Closing an energy window from both sides: 6 electrons in 6 orbitals of the molecule BH₄NO (SMILES NBO) with its N–B bond stretched to 2.45 Å

The molecule BH₄NO (SMILES NBO), with its N–B bond stretched from 1.40 to 2.45 Å. Bond lengths in Å: N–H5 1.00. We keep 6 electrons in 6 localized RHF/cc-pVDZ orbitals, and freeze the other 18. Filled in the mean field: 1 = σ(N–H5), 2 = σ(N–B), 3 = p(N). Empty: 4 = p(B), 5 = σ*(N–B), 6 = σ*(N–H5).

H = Σ h_pq E_pq + ½ Σ (pq|rs)(E_pq E_rs − δ_qr E_ps), where E_pq = a_p†a_q + b_p†b_q, and a and b annihilate up and down electrons. Our bounds are for this finite model, defined by these rounded integrals, with h_pq = h_qp, (pq|rs) = (qp|rs) = (rs|pq) and all others zero. Repulsion integrals under 8 were replaced by their mean field. All energies are in millihartree.
h11 = −3273, h22 = −3031, h33 = −2918, h44 = −1182, h55 = −1893, h66 = −2303, h12 = −347, h15 = 157, h16 = −468, h25 = −589, h26 = −107, h34 = 219, h56 = 33
(11|11) = 724, (11|22) = 441, (11|33) = 529, (11|44) = 190, (11|55) = 317, (11|66) = 662, (22|22) = 604, (22|33) = 521, (22|44) = 275, (22|55) = 442, (22|66) = 434, (33|33) = 616, (33|44) = 209, (33|55) = 354, (33|66) = 505, (44|44) = 466, (44|55) = 391, (44|66) = 180, (55|55) = 482, (55|66) = 305, (66|66) = 663
(12|12) = 32, (13|13) = 41, (15|15) = 24, (16|16) = 163, (23|23) = 72, (24|24) = 8, (25|25) = 116, (26|26) = 27, (34|34) = 11, (35|35) = 13, (36|36) = 24, (45|45) = 28, (56|56) = 13
(11|12) = 77, (11|15) = −60, (11|16) = 41, (11|25) = 105, (11|26) = 47, (11|34) = −48, (11|56) = −9, (22|12) = 11, (22|16) = 114, (22|25) = 129, (22|34) = −33, (22|56) = −17, (33|12) = 41, (33|15) = −39, (33|16) = 125, (33|25) = 136, (33|26) = 22, (33|34) = −57, (33|56) = −23, (44|12) = −18, (44|15) = 36, (44|16) = 21, (44|25) = −68, (44|34) = 24, (55|12) = −13, (55|15) = 24, (55|16) = 68, (55|56) = −11, (66|12) = 62, (66|15) = −55, (66|16) = 15, (66|25) = 112, (66|26) = 39, (66|34) = −46, (66|56) = −8
(12|16) = 13, (12|25) = 20, (12|26) = 26, (12|34) = −9, (12|56) = 8, (13|23) = 29, (13|36) = 25, (15|25) = −27, (15|34) = 10, (15|56) = 10, (16|25) = 47, (16|26) = 12, (16|34) = −17, (16|56) = −22, (23|35) = 23, (23|36) = 19, (23|45) = −11, (24|45) = −13, (25|34) = −27, (25|56) = −9, (26|56) = 11

We want a narrow window on the energy E of the lowest singlet. Is the lower bound or the trial state more at fault? The variational 2-RDM (two-electron reduced density matrix) lower bound, or bootstrap, is a semidefinite program. Its unknowns are the one- and two-body moments (expectation values), and it minimizes ⟨H⟩ under conditions that the true state meets. The moments that it finds, the minimizer, need not be those of any state. They can be taken real, and averaged over spin rotations and the changes of orbitals' signs that leave H unchanged. We start with the sum rules ⟨N⟩ = 6, ⟨E_pq N⟩ = 6⟨E_pq⟩ and ⟨S²⟩ = 0, and with ⟨O†O⟩ ≥ 0 for every O that removes two electrons (the P condition), adds two (Q) or moves one (G). At each step we try further conditions, going on to larger ones, up to a limit, if none gains much. We shortlist them by their results, and from that list keep the cheapest that gains at least two thirds as much as the best. We then try some larger trial states, and take the smallest that would gain more than that condition did. As if full CI were out of reach, we allow at most 148 coefficients.

For orbital 1, say, n1 = E11, m1 = 2 − n1, S1 is its spin, and z1, s1 and d1 project on zero, single and double occupation. A configuration lists the number of electrons in each orbital. The upper bound comes from a cheap configuration-interaction (CI) trial state, here CI in the configurations 222000, 022002, 202020 and 112011, at −10855.908. Its main configurations, with their weights rounded down, are 222000 98.1%, 202020 0.92%, 022002 0.74%, 112011 0.22%. We start from the minimizer's likeliest configuration, and add others, now and later, in order of their gains in perturbation theory. Numbers are computed in floating point unless they are called proved. Proved bounds are rounded outwards. Unproved energies and gains can be off by 1 in their last digit, as we round them so that they add up. Working uses the printed numbers, an expectation value given without working uses the unrounded moments, and a 0 may be a small number rounded.

Step 1. P, Q and G give −10869.677, which leaves a gap of 13.769. We show a few of the moments, rounded, in units of 10⁻⁴. We mostly pick ones that differ a lot from the trial state's, or that a test below depends on.
moment | meaning | trial state | minimizer
d6 | σ*(N–H5) doubly occupied | 74 | 87
n5 | electrons in σ*(N–B) | 207 | 525
S1·S6 | spin correlation of σ(N–H5) and σ*(N–H5) | −17 | −19
S3·S4 | spin correlation of p(N) and p(B) | 0 | −120
S5·S6 | spin correlation of σ*(N–B) and σ*(N–H5) | −1 | 9
E21 | an electron from σ(N–H5) to σ(N–B) | 0 | 178
E52E43 | electrons from σ(N–B) to σ*(N–B) and from p(N) to p(B) | 0 | 1407
Against the trial state, the minimizer changes the terms of H that move no electrons by +27.76. Among the others, it saves most on moving an electron from σ(N–H5) to σ(N–B) (−7.92), then two electrons from σ(N–B) and p(N) to p(B) and σ*(N–B) (−7.60), then an electron from σ(N–B) to σ*(N–B) (−6.94).
With K = n4 + n5 + n6 electrons excited, ⟨K(K − 1)⟩/⟨K⟩ would be 1 for double excitations alone. It is 1.00 in the trial state and 1.16 in the minimizer, whose excitations come in larger bunches.

Erdahl's T1 condition is ⟨O†O + OO†⟩ ≥ 0 for any sum O of products of three annihilators. The three-body terms cancel. T2 is like T1, but for products of a creator followed by two annihilators. The negative eigenvalues of the whole T1 matrix, over spin orbitals, add up to −548 in those units, with most weight on products of the orbitals 136 (13%), 126 (11%), 245 (8%) and 356 (8%). Those of T2 add up to −2364, led by 5†16 (5%), 6†16 (4%), 1†35 (3%) and 4†16 (3%).

To find the numbered tests, we scan thousands of simple inequalities at the minimizer, and pick a few that it breaks, favouring short ones with a large estimated gain.

(1) An odd number of electrons in σ(N–H5) leaves a net spin. With Y = m1 − 1 and T = S1 + 2 S6, Y + 2Tz is odd, so its square is at least 1, and averaging over rotations gives 3Y² + 4T² ≥ 3.
⟨Y²⟩ = ⟨1 − m1 + 2 z1⟩ = 10000 − 269 + 2(87) = 9905
⟨T²⟩ = ⟨¾ s1 + 3 s6 + 4 S1·S6⟩ = ¾(94) + 3(17) + 4(−19) = 45.5
⟨3Y² + 4T² − 3⟩ = 3(9905) + 4(45.5) − 30000 = −103, which is impossible. The trial state gives 0.9.

(2) W = 3 S1·S6 − S5·S6 vanishes unless σ*(N–H5) has an unpaired electron. If only orbital 1 has one too, W ≥ −9/4, and if only 5 has, W ≥ −¼. If both have, W is ½ in the quartet and −½ ± ½√13 in the doublets. So, rounding down, W ≥ −(19/8) s6.
⟨(19/8) s6 + 3 S1·S6 − S5·S6⟩ = (19/8)(17) + 3(−19) − 9 ≈ −25.6, which is impossible. The trial state gives 4.

Braces limit O to some orbitals. Three sets in braces give the orbitals for each of O's three factors. Doublet or quartet limits O to that spin. We can ask that a few orbitals have a positive reduced density matrix, with only the electron numbers and spins that the other orbitals can complete. Its higher moments are new unknowns, shared with any other condition on those orbitals.
A condition's cost is its number of Lagrange multipliers: one for an equation or inequality, and r(r + 1)/2 for each spin block with r rows, which makes 2034 for P, Q and G. Its least eigenvalue is that of its matrix at the current minimizer, in the moments' units, with a row for each distinct product of operators. Its gain is the rise in the bound when we add it and solve again. A density matrix has a row for each allowed state. Higher moments are chosen to make the least eigenvalue as large as possible, even where kept conditions share them.
To search for good orbitals for a type of condition, we estimate the gains of many choices, solve with up to three of the most promising, and list the best. Other candidates may just take the orbitals of a numbered test. In all we solve with 10 conditions, and list 7.
condition | cost | least eigenvalue | gain
(2) alone | 1 | – | 0.116
density matrix of {1,6} | 15 | −1.3 | 0.159
T2 on {1,6} | 39 | −5.0 | 0.159
quartet T2 on {1,2,5,6}†{1,6}{2,6} | 78 | −12 | 0.372
T1 on {1,5}{5,6}{1,2,5} | 101 | −18 | 0.394
density matrix of {1,5,6} | 105 | −1.5 | 0.518
quartet T1 | 210 | −8.1 | 0.247
We keep quartet T2 on {1,2,5,6}†{1,6}{2,6}, and the gap falls to 13.397.

We can also lower the upper bound. The trial state has 5 coefficients, one for each spin-adapted configuration, and we try some with more.
trial state | coefficients | fall in energy
the same CI with 112020 and 211110 added | 8 | 5.528
the same CI with 112020, 211110, 121101, 212010, 121110, 002022, 220002 and 202002 added | 16 | 8.332
CI with a fixed number of electrons in each group of orbitals (2 in {1,6}, 2 in {2,5}, 2 in {3,4}) | 37 | 5.080
CISD (up to two electrons moved from 222000) | 55 | 10.493
We move to the same CI with 112020 and 211110 added, at −10861.436, and the gap falls to 7.869.

Step 2.
moment | meaning | trial state | minimizer
m3 | holes in p(N) | 17 | 184
m3n4 | holes in p(N) times electrons in p(B) | 17 | 182
S3·S4 | spin correlation of p(N) and p(B) | −13 | −115
E21 | an electron from σ(N–H5) to σ(N–B) | 83 | 178
E52 | an electron from σ(N–B) to σ*(N–B) | 0 | −371

The negative eigenvalues of T1 add up to −398, led by 136 (13%), 126 (9%), 356 (9%) and 245 (7%). Those of T2 add up to −1617, led by 5†16 (5%), 1†35 (4%), 3†12 (4%) and 4†16 (4%).

(3) An odd number of electrons in p(N), p(B) and σ*(N–B) leaves a net spin. With Y = m3 − n4 − n5 + 1 and T = S3 + S4 + S5, Y + 2Tz is odd, so 3Y² + 4T² ≥ 3.
⟨Y²⟩ = ⟨1 + 3 m3 − n4 − n5 + 2 z3 + 2 d4 + 2 d5 − 2 m3n4 − 2 m3n5 + 2 n4n5⟩ = 10000 + 3(184) − 168 − 520 + 2(14) + 2(4) + 2(198) − 2(182) − 2(121) + 2(89) = 9868
⟨T²⟩ = ⟨¾ s3 + ¾ s4 + ¾ s5 + 2 S3·S4 + 2 S3·S5 + 2 S4·S5⟩ = ¾(155) + ¾(160) + ¾(123) + 2(−115) + 2(−1) + 2(−4) = 88.5
⟨3Y² + 4T² − 3⟩ = 3(9868) + 4(88.5) − 30000 = −42, which is impossible. The trial state gives 0.

We solve with 12 conditions, and list 6.
condition | cost | least eigenvalue | gain
(3) alone | 1 | – | 0.011
(3) for every choice of orbitals | 20 | – | 0.011
quartet T2 on {1,4,6} | 45 | −1.5 | 0.020
density matrix of {1,5,6} | 105 | −0.72 | 0.202
quartet T1 | 210 | −7.7 | 0.163
T1 on {1,3,5}{2,5,6}{1,2,3,6} | 721 | −13 | 0.550
We keep T1 on {1,3,5}{2,5,6}{1,2,3,6}, and the gap falls to 7.319.

trial state | coefficients | fall in energy
the same CI with 022020, 212010, 121110 and 121101 added | 14 | 2.940
the same CI with 022020, 212010, 121110, 121101, 201120, 221100, 002022 and 220002 added | 18 | 4.979
CISD (up to two electrons moved from 222000) | 55 | 4.965
CI with at most two singly occupied orbitals | 110 | −1.844
We move to the same CI with 022020, 212010, 121110 and 121101 added, at −10864.376, and the gap falls to 4.379.

Step 3.
moment | meaning | trial state | minimizer
m3 | holes in p(N) | 27 | 171
n4 | electrons in p(B) | 27 | 157
S3·S4 | spin correlation of p(N) and p(B) | −20 | −112
E52 | an electron from σ(N–B) to σ*(N–B) | −484 | −378
E52E43 | electrons from σ(N–B) to σ*(N–B) and from p(N) to p(B) | 874 | 1428
Against the trial state, the minimizer changes the terms of H that move no electrons by +12.71. Among the others, it saves most on moving an electron from σ(N–B) to σ*(N–B) (−5.31), then two electrons from σ(N–B) and p(N) to p(B) and σ*(N–B) (−2.99), then an electron from σ(N–H5) to σ(N–B) (−1.80).

The negative eigenvalues of T1 add up to −87, led by 136 (15%), 245 (9%), 146 (7%) and 134 (6%). Those of T2 add up to −447, led by 3†16 (4%), 6†16 (3%), 6†34 (3%) and 1†25 (3%).

T2′ extends T2 by letting each of its two squares add its own single annihilators, on any of the same orbitals, to O.
We solve with 15 conditions, and list 8.
condition | cost | least eigenvalue | gain
quartet T2 on {1,2,5} | 45 | −1.5 | 0.022
density matrix of {1,5,6} | 105 | −0.04 | 0.005
T1 on {3,4}{1,5,6}{1,5,6} | 192 | −3.8 | 0.036
quartet T1 | 210 | −1.4 | 0.023
density matrix of {1,2,5,6} | 860 | −0.12 | 0.263
T1 on {1,2,3,5,6} | 875 | −2.7 | 0.158
density matrices of {1,2,3,6} and {1,2,5,6} | 1720 | −0.13 | 0.385
T2′ on {1,2,5,6}†{1,2,6}{1,5,6} | 2380 | −3.6 | 0.165
The last addition has cut the gain of the density matrix of {1,5,6} from 0.202 to 0.005. We keep the density matrix of {1,2,5,6}, and the gap falls to 4.116.

trial state | coefficients | fall in energy
the same CI with 221100 and 002022 added | 16 | 1.346
CISD (up to two electrons moved from 222000) | 55 | 2.025
multireference CISD (up to two electrons moved from 222000 or 202020) | 85 | 3.172
CISDT (up to three electrons moved from 222000) | 120 | 3.017
We move to the same CI with 221100 and 002022 added, at −10865.722, and the gap falls to 2.770.

Step 4.
moment | meaning | trial state | minimizer
m3 | holes in p(N) | 91 | 159
n4 | electrons in p(B) | 91 | 152
S3·S4 | spin correlation of p(N) and p(B) | −68 | −107
E21 | an electron from σ(N–H5) to σ(N–B) | 142 | 177
E52 | an electron from σ(N–B) to σ*(N–B) | −383 | −382

The negative eigenvalues of T1 add up to −61, led by 356 (14%), 136 (11%), 124 (11%) and 334 (6%). Those of T2 add up to −296, led by 6†24 (5%), 4†56 (4%), 2†36 (4%) and 6†16 (3%).

We solve with 19 conditions, and list 9. From a long list like this one we also drop some at random, but never the best of all.
condition | cost | least eigenvalue | gain
quartet T2 on {2,3,4,6}†{1,3,4,6}{2,3,4,6} | 820 | −1.4 | 0.041
density matrix of {1,3,4,6} | 860 | −0.09 | 0.068
density matrices of {1,2,3,6} and {1,2,5,6} | 1720 | −0.05 | 0.122
T2 on {1,3,4,6} | 2380 | −2.2 | 0.032
all of T1 | 2695 | −3.9 | 0.131
quartet T2 on {1,2,3,4,5}†{1,3,4,5,6}{2,3,4,5,6} | 2850 | −3.3 | 0.097
quartet T2 | 4095 | −4.0 | 0.128
T2 on {2,3,4,6}†{1,3,5,6}{2,3,4,6} | 7706 | −2.3 | 0.049
T2′ on {1,2,3,5,6} | 10455 | −4.4 | 0.162
We keep the density matrices of {1,2,3,6} and {1,2,5,6}, and the gap falls to 2.648.

trial state | coefficients | fall in energy
the same CI with 201120, 220002, 202002 and 122010 added | 20 | 1.107
the same CI with 201120, 220002, 202002, 122010, 220200, 011112, 102021 and 111120 added | 26 | 1.700
multireference CISD (up to two electrons moved from 222000, 202020 or 022002) | 112 | 2.037
CISDT (up to three electrons moved from 222000) | 120 | 1.671
We move to the same CI with 201120, 220002, 202002 and 122010 added, at −10866.829, and the gap falls to 1.541.

We stop here, at our limit of four steps.

These four additions cost 3379. Leaving out each addition in turn would lose 0.000, 0.004, 0.000 and 0.122. So the density matrix of {1,2,5,6}, for one, could now be dropped. For comparison, with the last trial state, P, Q and G would leave 1.647 with all of T1 at a cost of 2695, or 1.208 with all of T2′ at a cost of 30201.

For the conditions that we kept, the Lagrange multipliers write H as a constant plus terms with nonnegative expectation values (a sum-of-squares certificate, too long to print). Rounding them and the trial state, checking in exact arithmetic and rounding the result outwards proves −10868.370 ≤ E ≤ −10866.828.
Evaluating the certificate in the trial state shows where the remaining gap is, rounded so as to add up: 0.223 in P, 0.127 in Q, 0.873 in G, 0.042 in T1 on {1,3,5}{2,5,6}{1,2,3,6}, 0.095 in the density matrix of {1,2,5,6} and 0.181 in the density matrices of {1,2,3,6} and {1,2,5,6}. The other condition has under 0.001. Full CI, which is affordable here, gives −10867.997, so 1.168 of the gap is the trial state's own error.